Classical spins with Dzyaloshinskii–Moriya terms on the pyrochlore lattice, with J₁ and D₁

The infinite pyrochlore lattice has sites (0,0,0), (1,1,0), (1,0,1), (0,1,1), repeated with periods (2,2,0), (2,0,2) and (0,2,2), with metric R² = x² + y² + z². Each site has a classical unit vector S in three dimensions, and each pair of class 1 has the energy J₁ S·S′ + D₁ n·(S×S′). For the separation (x, y, z) from S to S′, n is the shortest integer vector along it.

class | R² | example | pairs per site
1 | 2 | (0,0,0) to (1,1,0) | 3

Bound the ground-state energy per site, E₀, for (J₁, D₁) = (−1, 1), (−1, −5), (1, −2) and (5, 1).

Decimal bounds are rounded outwards (lower ones down, upper ones up). Gaps come from the printed bounds.

The Luttinger–Tisza method relaxes |S| = 1 on every site to ⟨|S|²⟩ = 1 on average. The energy is then a quadratic form in Fourier modes, so E₀ ≥ min λ(k), where λ is the lowest eigenvalue of Λ = ½ Σ M e^(ik·r), summed over the separations r from one sublattice to another, with M the matrix of a bond S·MS′. Here k·r = ux + vy + wz, and the sublattices are those of (0,0,0), (0,1,1), (1,0,1) and (1,1,0). The nonzero upper entries are
Λ(1x,2x) = Λ(1y,2y) = Λ(1z,2z) = J₁ cos(v+w)
Λ(1x,2y) = Λ(1z,2x) = D₁ i sin(v+w)
Λ(1x,2z) = Λ(1y,2x) = −D₁ i sin(v+w)
Λ(1x,3x) = Λ(1y,3y) = Λ(1z,3z) = J₁ cos(u+w)
Λ(1x,3y) = Λ(1y,3z) = D₁ i sin(u+w)
Λ(1x,4x) = Λ(1y,4y) = Λ(1z,4z) = J₁ cos(u+v)
Λ(1x,4z) = Λ(1z,4y) = −D₁ i sin(u+v)
Λ(1y,3x) = Λ(1z,3y) = −D₁ i sin(u+w)
Λ(1y,4z) = Λ(1z,4x) = D₁ i sin(u+v)
Λ(2x,3x) = Λ(2y,3y) = Λ(2z,3z) = J₁ cos(u−v)
Λ(2x,3z) = Λ(2y,3z) = D₁ i sin(u−v)
Λ(2x,4x) = Λ(2y,4y) = Λ(2z,4z) = J₁ cos(u−w)
Λ(2x,4y) = Λ(2z,4y) = −D₁ i sin(u−w)
Λ(2y,4x) = Λ(2y,4z) = D₁ i sin(u−w)
Λ(2z,3x) = Λ(2z,3y) = −D₁ i sin(u−v)
Λ(3x,4x) = Λ(3y,4y) = Λ(3z,4z) = J₁ cos(v−w)
Λ(3x,4y) = Λ(3x,4z) = −D₁ i sin(v−w)
Λ(3y,4x) = Λ(3z,4x) = D₁ i sin(v−w)

Symmetric points of the zone, with some exact eigenvalues, are:
k₁ = (0°, 0°, 0°): −J₁ (×9), 3J₁ (×3)
k₂ = (90°, 0°, 0°): J₁ − 2D₁, −J₁ (×2), J₁ + 2D₁, and eight more
k₃ = (90°, 45°, 0°)
k₄ = (45°, 45°, 45°): −J₁ (×3), 2J₁, and eight more

For (−1, 1), the largest singular value of M is √3 in class 1, so term by term E₀ ≥ −3·√3 ≥ −5.20.
In floating point, λ = −3, −3.4495, −3.2508, −3.3028 at the symmetric points. The least found is −3.9420, at k = (49.5°, 0°, 0°). A grid of N steps along each reciprocal period misses at most B(2π/N)²/8, where B sums bounds on Λ's second derivatives in those phases. With B = 21/4, the grids N = 8, 64, 8192 (refined only where needed, in interval arithmetic) have the least λ = −3.9334, −3.9415, −3.94197, and so prove E₀ ≥ −4.34, −3.9479, −3.9420, in 20 s. The eigenvector there is elliptical, with axis ratio 0.89 on the first sublattice.
Noncoplanar spins, optimized in the 16-site cell with periods (2,2,0), (2,−2,0), (0,0,8) (directions not listed), have energies per site, coupling by coupling, of (−2.3452, −1.5852) and E ≤ −3.9304. So −3.9420 ≤ E₀ ≤ −3.9304. Relative to the size of the upper bound, the gaps were 32% (terms) and 0.30% (Luttinger–Tisza).

For (−1, −5), the largest singular value of M is √51 in class 1, so term by term E₀ ≥ −3·√51 ≥ −21.43.
Here λ = −3, −14.2736, −12.9803, −11.9643 at the symmetric points. The least found is −14.2736, at k₂. With B = 69/4, the grids N = 8, 64, 8192 each have the least λ = −14.2736, and so prove E₀ ≥ −15.7, −14.295, −14.2737, in 5 s.
Noncoplanar spins, optimized in the 8-site cell with periods (2,0,2), (2,0,−2), (0,4,0) (directions not listed), have energies (−0.6470, −13.6266) and E ≤ −14.2736. So −14.2737 ≤ E₀ ≤ −14.2736. The gaps were 50% (terms) and 0.00070% (Luttinger–Tisza, all from the grid and rounding).

For (1, −2), the largest singular value of M is 3 in class 1, so term by term E₀ ≥ −3·3 = −9.
Here λ = −1, −5, −4.4062, −4 at the symmetric points. The least found is −5, at k₂. With B = 33/4, the grids N = 8, 64, 8192 each have the least λ = −5, and so prove E₀ ≥ −5.64, −5.0100, −5.0001, in 7 s.
Noncoplanar spins with periods (2,0,2), (2,0,−2), (0,4,0), pointing along [−1,1,−1] at (0,0,0); [−1,1,1] at (1,1,0); [−1,−1,−1] at (1,0,1); [−1,−1,1] at (0,1,1); [1,−1,1] at (2,2,0); [1,−1,−1] at (3,3,0); [1,1,1] at (3,2,1); [1,1,−1] at (2,3,1), have energies (1/3, −16/3) and E = −5. So −5.0001 ≤ E₀ ≤ −5. The gaps were 80% (terms) and 0.0020% (Luttinger–Tisza, all from the grid and rounding).

For (5, 1), the largest singular value of M is √27 in class 1, so term by term E₀ ≥ −3·√27 ≥ −15.59.
Here λ = −5, −5.2426, −5.2598, −5.3723 at the symmetric points. The least found is −5.3890, at k = (21.7°, 0°, 0°). With B = 57/4, the grids N = 8, 32 each have the least λ = −5.3887, and so prove E₀ ≥ −6.5, −5.458, in 6 s. The eigenvector there is elliptical, with axis ratio 0.58 on the first sublattice.
Noncoplanar spins, optimized in the 16-site cell with periods (2,0,2), (2,4,−2), (−2,4,2) (directions not listed), have energies (−4.665355, −0.672338) and E ≤ −5.3376. So −5.458 ≤ E₀ ≤ −5.3376. The gaps were 192% (terms) and 2.3% (Luttinger–Tisza, mostly from the grid).